Weighted clusters for the spin-1/2 ring-exchange model on the tetragonal lattice, J = (1, 0.4), K = 0.1

Spins 1/2 sit on the infinite tetragonal lattice (square layers in a simple stack). Its 3D cell has one site (A), and A(1,0,0) is A shifted by (1,0,0) cells. Each cell's three bonds form two symmetry classes:
class 1, J₁ = 1: A–A(1,0,0), A–A(0,1,0) (in a layer, making sheets)
class 2, J₂ = 0.4: A–A(0,0,1) (between layers, making chains)
H = Σ J Sᵢ·Sⱼ + K Σ R counts each bond once, with K = 0.1 and ħ = 1. Each cell has a term R on the ring A–A(0,1,0)–A(1,1,0)–A(1,0,0). It is the cyclic permutation of the four spins plus its inverse. Bound the ground-state energy per site, e.

Bounds are rounded outwards (lower ones down, upper ones up). Unless stated otherwise, gaps and percentages come from the printed numbers.

Let c₁, c₂ be the means of ⟨S·S⟩ over each class and r that of ⟨R⟩ over the rings. Then e = 2c₁ + 0.4 c₂ + 0.1 r. One bond has S·S = −3/4, 1/4 at total spin 0, 1, with levels −0.75, 0.25 in class 1; −0.3, 0.1 in class 2. R lies between −2 and 2. Term by term, e ≥ −2 × 0.75 − 0.3 − 0.2 = −2.0000.

Any state bounds e from above. These repeat a unit along the given cell vectors, perhaps with commuting or disjoint gates on top, so that interval arithmetic can evaluate them on the infinite lattice.
optimized unit | repeated by | e ≤
two unentangled spins | (1,1,0) (1,0,1) (0,1,1) | −0.6 + 10⁻⁶
one 16-site cluster | (2,−1,−1) (1,2,1) (0,2,−2) | −0.6845
one 14-site cluster joined by three 4-site gates | (2,−1,1) (1,2,−1) (1,−1,−2) | −0.7113

For Anderson's cluster bound, spread one cell's total couplings, 2 for c₁, 0.4 for c₂ and 0.1 for r, over the matching terms in a cluster, to make an operator W. Averaged over its symmetry copies, ⟨W⟩ = e in the ground state, so e ≥ λ for its lowest eigenvalue λ. The weights can be tuned, and other terms added with weights that cancel over equivalent places, since neither changes that average. These are five of 28 clusters tried with tuned weights, each the best trade-off of bound and simplicity in its size range, except IV, picked as a weaker contrast:
I, A with five of its six neighbours and two further sites: A, A(−1,0,0), A(0,0,1), A(0,0,−1), A(0,1,0), A(0,−1,0), A(−1,1,0), A(−1,−1,0)
II, A with its six neighbours and two further sites: A, A(−1,0,0), A(0,0,1), A(0,0,−1), A(1,0,0), A(0,1,0), A(0,−1,0), A(−1,1,0), A(−1,−1,0)
III, A with its six neighbours and four further sites: A, A(0,0,1), A(0,0,−1), A(1,0,0), A(−1,0,0), A(0,1,0), A(0,−1,0), A(1,1,0), A(1,−1,0), A(−1,1,0), A(−1,−1,0)
IV, a class-1 square with eight of its 16 neighbours: A, A(1,0,0), A(1,1,0), A(0,1,0), A(0,0,1), A(0,0,−1), A(1,0,1), A(1,0,−1), A(0,1,1), A(0,1,−1), A(1,1,1), A(1,1,−1)
V, a class-1 bond with its ten neighbours and four further sites: A, A(1,0,0), A(−1,0,0), A(2,0,0), A(0,0,1), A(0,0,−1), A(1,0,1), A(1,0,−1), A(0,1,0), A(0,−1,0), A(1,1,0), A(1,−1,0), A(−1,1,0), A(−1,−1,0), A(2,1,0), A(2,−1,0)

The table has certified lower bounds on e, with the number of free weights in brackets. The gap is from a row's best bound to the best trial state's energy, relative to 0.7363, that state's depth below the infinite-temperature energy 0.025.
cluster | sites | bonds by class | equal weights | tuned weights | added pair terms | added four-site terms | gap | seconds
I | 8 | 7+2 | −0.9032 | −0.8507 (3) | −0.8491 (6) | −0.8465 (24) | 18% | 0.5
II | 9 | 8+2 | −0.8815 | −0.8160 (4) | −0.8127 (11) | −0.8097 (76) | 13% | 0.9
III | 11 | 12+2 | −0.9048 | −0.8054 (1) | −0.8031 (3) | −0.8026 (11) | 12% | 0.6
IV | 12 | 12+8 | −0.8774 | −0.8700 (2) | −0.8697 (3) | −0.8693 (15) | 21% | 2
V | 16 | 19+4 | −0.8903 | −0.7912 (7) | −0.7787 (19) | not run | 9.2% | 21
On V, tuned weights close 55% of the gap from −0.8903 and added pair terms 7.0%. The 11 sites of III beat the 12 of IV by 0.0667.

Number the sites of V from 1 to 16. Each row's terms share its weight evenly.
for | terms | equal weight | mean in a ground state of that W | tuned weight
c₁ | 1–2 | 2/19 | −0.312 | 0.38
c₁ | 1–3, 2–4 | 4/19 | −0.216 | 0.39
c₁ | 1–9, 1–10, 2–11, 2–12 | 8/19 | −0.239 | 0.85
c₁ | 3–13, 3–14, 4–15, 4–16 | 8/19 | −0.433 | 0.11
c₁ | 5–7, 6–8 | 4/19 | −0.562 | 0.01
c₁ | 9–11, 10–12 | 4/19 | −0.399 | 0.12
c₁ | 9–13, 10–14, 11–15, 12–16 | 8/19 | −0.434 | 0.14
c₂ | 1–5, 1–6, 2–7, 2–8 | 0.4 | −0.346 | 0.4
r | 1–9–11–2, 10–1–2–12 | 1/30 | −0.037 | 0.05
r | 2–11–15–4, 3–13–9–1, 12–2–4–16, 14–3–1–10 | 1/15 | −0.059 | 0.05
Equal weights let c₁ be −0.562 on 5–7 but −0.216 on the equivalent 1–3. Tuning gives these two terms the weights 0.0050 and 0.20, and both means become −0.340 in a mixture of the tuned W's lowest states. For total Sᶻ = 0, 1, 2, 3, 4, W's lowest levels are −0.7913, −0.7844, −0.7700, −0.7471, −0.7131, and no other sector goes below the least of them. With these rounded weights, interval Cholesky factorization proves W ≥ −0.7914, so e ≥ −0.7914. The table's −0.7912 comes from a separate certificate, with the weights tuned to seven decimals.

That optimum still tells apart operators that the lattice makes equivalent. Added terms equalize the sets (a), (b) and (c) in turn, each the best of up to four tried, using eight of the twelve further free weights.
set | added terms | mean just before its turn | weight
(a) | S·S on 1–15, 1–16, 2–13, 2–14 | −0.208 | 0.174
(a) | S·S on 3–11, 3–12, 4–9, 4–10 | −0.281 | −0.066
(a) | S·S on 9–12, 10–11 | −0.279 | −0.051
(a) | S·S on 9–14, 10–13, 11–16, 12–15 | −0.278 | −0.057
(b) | S·S on 1–11, 1–12, 2–9, 2–10 | 0.234 | −0.007
(b) | S·S on 1–13, 1–14, 2–15, 2–16 | 0.234 | −0.306
(b) | S·S on 3–9, 3–10, 4–11, 4–12 | 0.240 | 0.313
(c) | S·S on 1–4, 2–3 | 0.230 | −0.193
(c) | S·S on 9–10, 11–12 | 0.232 | 0.028
(c) | S·S on 9–15, 10–16, 11–13, 12–14 | 0.237 | 0.112
(c) | S·S on 13–14, 15–16 | 0.241 | 0.053
The ten earlier weights are now 0.433, 0.442, 0.935, 0.085, 0.015, 0.04, 0.05, 0.4, 0.045, 0.055. With this rounding, W ≥ −0.7798, so e ≥ −0.7798, a gain of 0.0116. With unrounded weights, the three steps bring 84%, 9% and 7% of the gain. The table's −0.7787 comes from a separate certificate, with all 19 free weights tuned to seven decimals.

The best lower bound is the table's entry for V with added pair terms, whose certificate isn't printed. So −0.7787 ≤ e ≤ −0.7113, which is 0.1113 to 0.1787 below the unentangled state's −0.6. Diagonalizing 16 sites with periods (2,2,0) (2,−1,1) (1,−1,−2) gives an uncertified −0.7836, which the lower bound rules out for the infinite lattice.
uncertified mean | optimum of cluster V | best trial state | difference × coefficient in e
c₁ | −0.3365 | −0.3198 | 0.0334
c₂ | −0.2772 | −0.1999 | 0.0309
r | 0.0515 | 0.0827 | 0.0031
The last column adds up to 0.0674, which is cluster V's gap.

Retuning cluster III, without added terms, at other values of K gives these bounds, beside its uncertified means:
K | e ≥ | c₁ | c₂ | r
−0.5 | −1.1534 | −0.33 | −0.12 | 0.89
−0.3 | −0.9880 | −0.35 | −0.16 | 0.75
−0.1 | −0.8633 | −0.36 | −0.21 | 0.49
0.3 | −0.8676 | −0.29 | −0.25 | −0.64
0.5 | −1.0641 | −0.21 | −0.14 | −1.20
0.9 | −1.6102 | −0.15 | −0.08 | −1.41
Used as a trial state at another K, the original ground state has energy e + (r)(K − 0.1), which can't be below that row's bound. Since e ≤ −0.7113, K = 0.3 gives r ≥ (−0.8676 + 0.7113)/0.2 ≥ −0.782 and K = −0.3 gives r ≤ (−0.9880 + 0.7113)/(−0.4) ≤ 0.692.